Glauber dynamics of the Ising ferromagnet in a field on the diamond chain

Every site of the diamond chain (each hub site has 4 slanted bonds; each side site has 2 slanted bonds and 1 vertical bond) has a spin + or −. A configuration's weight has a factor 5/4 per slanted bond with equal spins, 6 per vertical bond with equal spins and 3 per +. At rate 1 each site is redrawn given the rest. Bound the generator's least nonzero decay rate Δ, for all large periodic systems whose length is a multiple of 6 cells.

All bounds and ranges are rounded outwards (lower limits down, upper ones up). The percentage width comes from the printed bounds.

Dobrushin's bound. A one-site difference between two coupled copies heals at rate 1. It spreads to a neighbour no faster than its influence, the total variation by which it changes that neighbour's law. So Δ ≥ 1 − Σ influence. Throughout, outside neighbours are treated as independent, even if shared or adjacent, which only adds cases. A site's law, as one neighbour (the partner) changes, with one row for each value of its odds:
other neighbours | odds +:− without the partner | P(+) if the partner is +, − | influence (decimals rounded up)
hub site, slanted bond:
slanted +++ | 375:64 | 1875/2131, 75/91 | 0.0557
slanted ++− | 15:4 | 75/91, 3/4 | 27/364
slanted +−− | 12:5 | 3/4, 48/73 | 27/292
slanted −−− | 192:125 | 48/73, 768/1393 | 0.1063
side site, slanted bond:
slanted +, vertical + | 45:2 | 225/233, 18/19 | 81/4427
slanted +, vertical − | 5:8 | 25/57, 1/3 | 2/19
slanted −, vertical + | 72:5 | 18/19, 288/313 | 162/5947
slanted −, vertical − | 2:5 | 1/3, 8/33 | 1/11
side site, vertical bond:
slanted ++ | 75:16 | 225/233, 25/57 | 0.5271
slanted +− | 3:1 | 18/19, 1/3 | 35/57
slanted −− | 48:25 | 288/313, 8/33 | 0.6778
With the largest influences rounded up, weighting hub and side sites 4:7 multiplies each term by the neighbour's weight over the site's, and 1 − max(7·2/19, (8/7)·0.1063 + 1·0.6778) gives Δ ≥ 0.200.

Pairs. Minus the generator is a sum H of projectors hₓ = 1 − (conditional average over site x), which commute unless adjacent, so H² ≥ H + Σ{h,h′} over bonds. Also {h,h′} ≥ −c(th + h′/t) for any t > 0, with c the two sites' maximal correlation given the rest. The largest distinct values:
bond | their odds without each other | joint weights | c²
slanted | 12:5, 5:8 | [[75,96], [25,50]] | 1350²/(171·75·100·146) = 27/2774
slanted | 12:5, 2:5 | [[24,48], [8,25]] | 216²/(72·33·32·73) = 27/3212
slanted | 192:125, 5:8 | [[1200,1536], [625,1250]] | 540000²/(2736·1875·1825·2786) = 0.01118
slanted | 192:125, 2:5 | [[384,768], [200,625]] | 86400²/(1152·825·584·1393) = 0.009655
vertical | 75:16, 48:25 | [[7200,625], [256,800]] | 0.3572
vertical | 3:1, 3:1 | [[18,1], [1,2]] | 35²/(19·3·19·3) = 0.3770
vertical | 3:1, 48:25 | [[288,25], [16,50]] | 14000²/(313·66·304·75) = 0.4161
vertical | 48:25, 48:25 | [[2304,200], [200,625]] | 1400000²/(2504·825·2504·825) = 0.4593
So c ≤ 0.1058 on slanted bonds and 0.6778 on vertical bonds. Then weighting hub and side sites 4:7 multiplies each term by the neighbour's weight over the site's, and 1 − max(7·0.1058, (8/7)·0.1058 + 1·0.6778) gives Δ ≥ 0.201.

The coefficient of h may depend on the other sites, which h leaves alone. An exact check shows {h,h′} + ah + a′h′ ≥ 0 with these a, listed by the site's odds without its partner, for partner +, −:
hub site, slanted bond: 375:64 → 0.17, 0.05; 15:4 → 0.21, 0.08; 12:5 → 0.25, 0.12; 192:125 → 0.31, 0.17
side site, slanted bond: 45:2 → 0.05, −0.04; 5:8 → 0.09, 0.01; 72:5 → 0.05, −0.03; 2:5 → 0.09, 0
side site, vertical bond: 75:16 → 0.56, 0.49; 3:1 → 0.66, 0.57; 48:25 → 0.72, 0.66
Over its bonds, a site's a add up, for example, to 3·0.12 + 0.31 = 0.67 amid slanted +−−− (hub); 4·0.17 = 0.68 amid slanted −−−− (hub); 2·0.05 + 0.56 = 0.66 amid slanted ++, vertical + (side); 2·0.09 + 0.49 = 0.67 amid slanted ++, vertical − (side); −0.04 + 0.05 + 0.66 = 0.67 amid slanted +−, vertical + (side); 0.01 + 0.09 + 0.57 = 0.67 amid slanted +−, vertical − (side); −2·0.03 + 0.72 = 0.66 amid slanted −−, vertical + (side); 2·0 + 0.66 = 0.66 amid slanted −−, vertical − (side). The largest possible sum is 0.68, so Δ ≥ 0.32.

Clusters. A semidefinite program shares the products in H² among the bonds and the connected sets of k sites, so that each set's Σb{h,h′} + Σah is ≥ 0 for every boundary. Then Δ ≥ 1 − Σa, summed over the sets that contain a site.
k | shapes | boundary cases | Δ ≥ (each a constant) | Δ ≥ (each a depends on the neighbours) | unknowns in the latter | seconds
2 | 2 | 22 | 0.209 | 0.348 | 22 | 0.02
3 | 3 | 81 | 0.310 | 0.376 | 76 | 0.1
4 | 3 | 148 | 0.362 | 0.398 | 114 | 1
5 | 5 | 364 | 0.366 | 0.401 | 189 | 18
Without the positive products of non-neighbours, k = 5 gives 0.378.

Upper bound. Δ ≤ ⟨H²⟩/⟨H⟩ for any test function. Take Σεₓuₓ, with u = 1, −1 on +, − and ε of one sign, of size 1:4 on hub and side sites. With dₓ = hₓuₓ, the ratio is 1 + 2Σ_bonds Re(ε*ε′)⟨dd′⟩/Σ_sites |ε|²⟨d²⟩. Each average lies between its extremes over all boundary conditions of a surrounding patch:
patch | ⟨d²⟩ hub | ⟨d²⟩ side | ⟨dd′⟩ slanted | ⟨dd′⟩ vertical | Δ ≤
6 sites (0.02 s) | 0.478 to 0.505 | 0.221 to 0.237 | −0.0163 to −0.0146 | −0.137 to −0.124 | 0.452
10 sites (0.03 s) | 0.481 to 0.485 | 0.223 to 0.2234 | −0.01487 to −0.01476 | −0.1254 to −0.125 | 0.415
14 sites (0.04 s) | 0.48168 to 0.48174 | 0.22309 to 0.22312 | −0.014785 to −0.014776 | −0.12513 to −0.12511 | 0.413
20 sites (0.7 s) | 0.481688 to 0.481689 | 0.223102 to 0.223103 | −0.014778 to −0.014777 | −0.125118 to −0.125117 | 0.413
Per cell, the last is 1 + (−32·0.014777 − 32·0.125117)/(0.481689 + 32·0.223103). So 0.401 ≤ Δ ≤ 0.413, a width of 2.9% of the upper bound.